A Lovász matrix for a compass model on a square with a triangular roof

Each site has a spin ½ with Pauli matrices X, Y, Z, and a string is a product of these. Enclose the lowest eigenvalue E₀ of
  (a) H = 3X₁X₂ + 2Z₁Z₄ + 4Y₁Y₅ + 2Y₂Y₃ + 4Z₂Z₅ + 3X₃X₄
  (b) H = −Z₁Z₂ − 2X₁X₄ − Z₁Z₅ − 2X₂X₃ − Y₂Y₅ − 2Z₃Z₄

Bounds are rounded outwards (lower ones down, upper ones up). Percentages come from the rounded numbers as printed.

(a) These terms anticommute:
  X₁X₂ with Z₁Z₄, Y₁Y₅, Y₂Y₃, Z₂Z₅
  Z₁Z₄ with Y₁Y₅, X₃X₄
  Y₁Y₅ with Z₂Z₅
  Y₂Y₃ with Z₂Z₅, X₃X₄
On any set of mutually anticommuting strings P, Σ⟨P⟩² ≤ 1, because the operator Σ⟨P⟩P has the mean Σ⟨P⟩² and squares to that same number. These inequalities can be added with weights. The weighted sets
  2 × {Y₂Y₃, X₃X₄}
  2 × {Z₁Z₄, X₃X₄}
  1 × {X₁X₂, Y₂Y₃, Z₂Z₅}
  1 × {X₁X₂, Z₁Z₄, Y₁Y₅}
  5 × {X₁X₂, Y₁Y₅, Z₂Z₅}
add up to 7⟨X₁X₂⟩² + 3⟨Z₁Z₄⟩² + 6⟨Y₁Y₅⟩² + 3⟨Y₂Y₃⟩² + 6⟨Z₂Z₅⟩² + 4⟨X₃X₄⟩² ≤ 11. By Cauchy–Schwarz, with each squared coupling divided by its coefficient in that sum,
  ⟨H⟩² ≤ 11·(9/7 + 4/3 + 16/6 + 4/3 + 16/6 + 9/4) = 3553/28,
so E₀ ≥ −11.2647.

The strings Y₁Y₅, Z₂Z₅, Y₂Y₃, X₃X₄, Z₁Z₄ form an odd cycle in which only neighbours anticommute, so such sets need not be optimal. Write H = Σ hₖPₖ, in the order of H's terms. For a real symmetric N ⪰ 0, the operator Σ NₖₗPₖPₗ is a sum of squares, and the entries of anticommuting pairs drop out of it. With Nₖₗ = −2hₖhₗ for commuting pairs, take N =
  [10, −6, 13, −6, 13, −18]
  [−6, 16, 0, −8, −16, 11]
  [13, 0, 23, −16, 12, −24]
  [−6, −8, −16, 16, 0, 11]
  [13, −16, 12, 0, 23, −24]
  [−18, 11, −24, 11, −24, 33]
It is positive semidefinite, since
  xᵀNx = (1/16)(−6x₁ + 16x₂ − 8x₄ − 16x₅ + 11x₆)² + (1/7)(7x₁ + 12x₃ − 8x₄ + 7x₅ − 13x₆)² + (1/48)(6x₁ + 8x₃ − 8x₄ − 7x₆)² + (1/168)(−10x₃ + 16x₄ + 5x₆)² + (1/8)(−2x₃ + x₆)².
All cross terms cancel in 2H² + Σ NₖₗPₖPₗ = 2·58 + 121. So H² ≤ 237/2 and E₀ ≥ −√474/2 ≥ −10.8858.

For an upper bound, take these blocks side by side (unnormalized, with Z = 1 on ↑):
  2|↑↑↑⟩ + 2i|↑↑↓⟩ − i|↑↓↑⟩ + |↑↓↓⟩ − i|↓↑↑⟩ + 3|↓↑↓⟩ − 5|↓↓↑⟩ − i|↓↓↓⟩ on sites 1, 2 and 5, with ⟨Z₁⟩ = −13/23, ⟨Y₂⟩ = −12/23, ⟨X₁X₂⟩ = −8/23, ⟨Y₁Y₅⟩ = −14/23, ⟨Z₂Z₅⟩ = −16/23
  2|↑↑⟩ − i|↑↓⟩ + 2i|↓↑⟩ − |↓↓⟩ on sites 3 and 4, with ⟨Y₃⟩ = ⟨Z₄⟩ = 3/5, ⟨X₃X₄⟩ = −4/5
A term's mean is the product of its parts' means in the blocks. This gives ⟨H⟩ = 3·(−8/23) + 2·(−13/23)·(3/5) + 4·(−14/23) + 2·(−12/23)·(3/5) + 4·(−16/23) + 3·(−4/5) = −1146/115 ≤ −9.9652.

Hence −10.8858 ≤ E₀ ≤ −9.9652, a gap of 9.2% of the trial energy's depth below the spectrum's mean (at 0). Numerically (uncertified) E₀ ≈ −10.3138, so the lower bound has 62% of the slack.

(b) These terms anticommute:
  Z₁Z₂ with X₁X₄, X₂X₃, Y₂Y₅
  X₁X₄ with Z₁Z₅, Z₃Z₄
  Z₁Z₅ with Y₂Y₅
  X₂X₃ with Y₂Y₅, Z₃Z₄
The weighted sets
  3 × {X₂X₃, Z₃Z₄}
  5 × {X₁X₄, Z₃Z₄}
  4 × {X₁X₄, Z₁Z₅}
  6 × {Z₁Z₂, X₂X₃, Y₂Y₅}
add up to 6⟨Z₁Z₂⟩² + 9⟨X₁X₄⟩² + 4⟨Z₁Z₅⟩² + 9⟨X₂X₃⟩² + 6⟨Y₂Y₅⟩² + 8⟨Z₃Z₄⟩² ≤ 18. By Cauchy–Schwarz,
  ⟨H⟩² ≤ 18·(1/6 + 4/9 + 1/4 + 4/9 + 1/6 + 4/8) = 71/2,
so E₀ ≥ −√142/2 ≥ −5.9582.

The strings X₁X₄, Z₃Z₄, X₂X₃, Y₂Y₅, Z₁Z₅ form an odd cycle in which only neighbours anticommute, so such sets need not be optimal. With Nₖₗ = −4hₖhₗ for commuting pairs, take N =
  [11, −13, −4, 12, 7, −8]
  [−13, 17, 7, −16, −8, 7]
  [−4, 7, 12, −8, 0, −8]
  [12, −16, −8, 16, 7, −5]
  [7, −8, 0, 7, 6, −8]
  [−8, 7, −8, −5, −8, 18]
It is positive semidefinite, since
  xᵀNx = (1/6)(7x₁ − 8x₂ + 7x₄ + 6x₅ − 8x₆)² + (1/12)(−4x₁ + 7x₂ + 12x₃ − 8x₄ − 8x₆)² + (1/18)(−4x₁ + 3x₂ − 3x₄ + 6x₆)² + (1/8)(x₁ − 3x₂ + 4x₄)² + (7/360)(5x₁ − 3x₂)² + (9/20)x₂².
All cross terms cancel in 4H² + Σ NₖₗPₖPₗ = 4·15 + 80. So H² ≤ 35 and E₀ ≥ −√35 ≥ −5.9161.

For an upper bound, take these blocks side by side:
  |↑↓⟩ + 4|↓↑⟩ on sites 1 and 4, with ⟨Z₁⟩ = −15/17, ⟨Z₄⟩ = 15/17, ⟨X₁X₄⟩ = 8/17
  |↑↑↑⟩ − 2|↑↓↓⟩ − 6|↓↑↓⟩ on sites 2, 3 and 5, with ⟨Z₂⟩ = −31/41, ⟨Z₃⟩ = 33/41, ⟨Z₅⟩ = −39/41, ⟨X₂X₃⟩ = 24/41, ⟨Y₂Y₅⟩ = 12/41
This gives ⟨H⟩ = −(−15/17)·(−31/41) − 2·(8/17) − (−15/17)·(−39/41) − 2·(24/41) − 12/41 − 2·(33/41)·(15/17) = −3716/697 ≤ −5.3314.

Hence −5.9161 ≤ E₀ ≤ −5.3314, a gap of 11% of the trial energy's depth below the spectrum's mean (at 0). Numerically E₀ ≈ −5.5623, so the lower bound has 61% of the slack.